Two-sided bounds for a Dirac particle in a charge screened by an exponential cloud

In the continuum in three dimensions (ħ = c = 1, unit mass), the radial Dirac equations are G′ + κG/r = (1 + E − V)F and F′ − κF/r = (1 − E + V)G, with V = −0.6(1/r + 0.05)e^(−0.1r). The less singular solution is taken at r = 0. Bound the lowest level above −1 for κ = −1 (1s1/2), κ = −2 (2p3/2) and κ = 1 (2p1/2). Errors are relative to the binding energy 1 − E.

Bounds are rounded outwards (lower ones down, upper ones up). Errors come from the printed numbers.

Eliminating F shows that Q = ∫[(G′ + κG/r)²/(1 + E − V) + (1 − E + V)G²] dr vanishes on an eigenfunction. Its denominator is positive for E > −1, as V ≤ 0. Completing the square with any guess y(r) for −F/G gives Q ≥ ∫(1 + y²)(L − E)G² dr, where L = V + (1 − y² + y′ − 2κy/r)/(1 + y²). So E ≥ inf L. Since Q falls as E rises, any G with Q < 0 at a trial energy under 1 puts a level below it (Talman's minimax). Averages are taken in G². From a simple start, and with coefficients from convex optimization, each step adds the term that does best and can be rounded and proved in interval arithmetic, with near ties going to the shorter formula. A few of the others, picked by rank, are compared with it, using unrounded and uncertified optima. The tables give L at a few radii, the lower bound's error, and the time to round and prove it. Errors are measured from the middle of a validated node count's interval.

Take κ = −1 (1s1/2). As V ≥ −0.6/r, E ≥ √(1 − 0.6²) ≥ 0.800 (17%).
1. With y = 1/3, L = V + (8/9 + 2/(3r))/(10/9) ≥ 0.8, tightest at r = ∞.
2. Adding 1/(10 + r) removes 94% of the error. That gain would be 99% as large with e^(−0.1r) and 19% with r/√(0.04 + r²). With y = 0.3069 + 0.3/(10 + r), y′ + 2y/r = 0.6138/r + 0.3(20 + r)/(r(10 + r)²) and L ≥ 0.8278, tightest at r ≈ 1.3 and ∞.
3. Adding e^(−0.2r) removes 99% of the error. That gain would be about as large with r e^(−0.1r) and 35% with r/√(100 + r²). With y = 0.305 + 0.548/(10 + r) − 0.026427e^(−0.2r), y′ + 2y/r = 0.61/r + 0.548(20 + r)/(r(10 + r)²) + 0.0052854(r − 10)e^(−0.2r)/r and L ≥ 0.829713, tightest at r ≈ 0.72 and 3.0.
A node count gives 0.82972895 < E < 0.82972896.
step | L(0.3) | L(0.89) | L(1.9) | L(3.5) | L(6) | error | time
1 | 0.830 | 0.830 | 0.830 | 0.829 | 0.829 | 17% | 20 ms
2 | 0.8374 | 0.8283 | 0.8283 | 0.8308 | 0.8340 | 1.1% | 0.1 s
3 | 0.829762 | 0.829715 | 0.829720 | 0.829717 | 0.829871 | 0.0094% | 0.2 s
G = r e^(−0.71r) has ⟨V⟩ ≈ −0.396251 and ⟨0.71²/(1.8343 − V)⟩ ≈ 0.230509, whose sum is below −0.1657, so E ≤ 0.8343 (2.7%). G = r^0.8 e^(−0.599r) has ⟨V⟩ ≈ −0.419521296 and ⟨(0.2/r + 0.599)²/(1.82973 − V)⟩ ≈ 0.249250326, whose sum is below −0.17027, so E ≤ 0.82973 (0.00061%). The Schrödinger equation gives about 0.8497, rest mass included, which these bounds exclude even without the node count.

Take κ = −2 (2p3/2). As V ≥ −0.6/r, E ≥ √(1 − (0.6/2)²) ≥ 0.9539 (149%).
1. With y = 0.154, L = V + (0.976284 + 0.616/r)/1.023716 ≥ 0.9536, tightest at r = ∞.
2. Adding r/(20 + r) removes 96% of the error. That gain would be 98% as large with e^(−0.05r). With y = 0.166 − 0.068r/(20 + r), y′ + 4y/r = 0.664/r − 0.272(25 + r)/(20 + r)² and L ≥ 0.9804, tightest at r ≈ 6.0 and 140.
3. Adding e^(−0.1r) removes 97% of the error. That gain would be 99% as large with r e^(−0.05r). With y = 0.226 − 0.1636r/(20 + r) − 0.07136e^(−0.1r), y′ + 4y/r = 0.904/r − 0.6544(25 + r)/(20 + r)² + 0.007136(r − 40)e^(−0.1r)/r and L ≥ 0.981475, tightest at r ≈ 4.2 and 12.
A node count gives 0.9815079 < E < 0.9815080.
step | L(2) | L(4.6) | L(7.9) | L(13) | L(20) | error | time
1 | 0.9844 | 0.9832 | 0.9818 | 0.9792 | 0.9756 | 151% | 20 ms
2 | 0.9889 | 0.9808 | 0.9808 | 0.9820 | 0.9827 | 6.0% | 0.1 s
3 | 0.981794 | 0.981479 | 0.981497 | 0.981478 | 0.981690 | 0.18% | 0.2 s
G = r² e^(−0.3r) has ⟨V⟩ = −26244/420175 ≈ −0.06245969 and ⟨0.3²/(1.981596 − V)⟩ ≈ 0.04405530, whose sum is below −0.018404, so E ≤ 0.981596 (0.48%). G = r^1.85 e^(−0.277r) has ⟨V⟩ ≈ −0.06237233 and ⟨(0.15/r + 0.277)²/(1.981519 − V)⟩ ≈ 0.04389056, whose sum is below −0.018481, so E ≤ 0.981519 (0.060%).

Take κ = 1 (2p1/2).
1. With y = −0.01 − e^(−0.5r), y′ − 2y/r = 0.02/r + (2/r + 0.5)e^(−0.5r) and L ≥ 0.9656, tightest at r ≈ 1.5 and 6.6.
2. Adding r/(1 + r) removes 58% of the error. That gain would be 77% as large with r e^(−r). With y = −1 − 0.35e^(−0.5r) + 1.118r/(1 + r), y′ − 2y/r = 2/r + 0.175(4 + r)e^(−0.5r)/r − 1.118(1 + 2r)/(1 + r)² and L ≥ 0.9721, tightest at r ≈ 2.0, 7.0 and ∞.
3. Adding 1/(10 + r) removes 85% of the error. That gain would be 93% as large with r/(25 + r²). With y = −2.9 + 0.34e^(−0.5r) + 2.955r/(1 + r) + 4.48/(10 + r), y′ − 2y/r = 5.8/r − 0.17(4 + r)e^(−0.5r)/r − 2.955(1 + 2r)/(1 + r)² − 4.48(20 + 3r)/(r(10 + r)²) and L ≥ 0.97607, tightest at r ≈ 4.2 and 10.
A node count gives 0.9767453 < E < 0.9767454.
step | L(1) | L(3.6) | L(6.7) | L(11) | L(20) | error | time
1 | 0.9923 | 0.9778 | 0.9657 | 0.9761 | 0.9927 | 48% | 80 ms
2 | 1.0177 | 0.9755 | 0.9724 | 0.9750 | 0.9796 | 20% | 0.2 s
3 | 0.97855 | 0.97617 | 0.97633 | 0.97615 | 0.97918 | 2.9% | 0.6 s
G = r² e^(−0.35r) has ⟨V⟩ = −50421/655360 ≈ −0.076936 and ⟨(3/r − 0.35)²/(1.9778 − V)⟩ ≈ 0.054708, whose sum is below −0.0222, so E ≤ 0.9778 (4.5%). G = r^1.51 e^(−0.271r) has ⟨V⟩ ≈ −0.07976343 and ⟨(2.51/r − 0.271)²/(1.976817 − V)⟩ ≈ 0.05658028, whose sum is below −0.023183, so E ≤ 0.976817 (0.31%).

Without the node counts, the best bounds above put E(−2) − E(−1) between 0.151745 and 0.151806, and E(1) − E(−2) between −0.00545 and −0.00465, which fixes the sign of this spin–orbit splitting.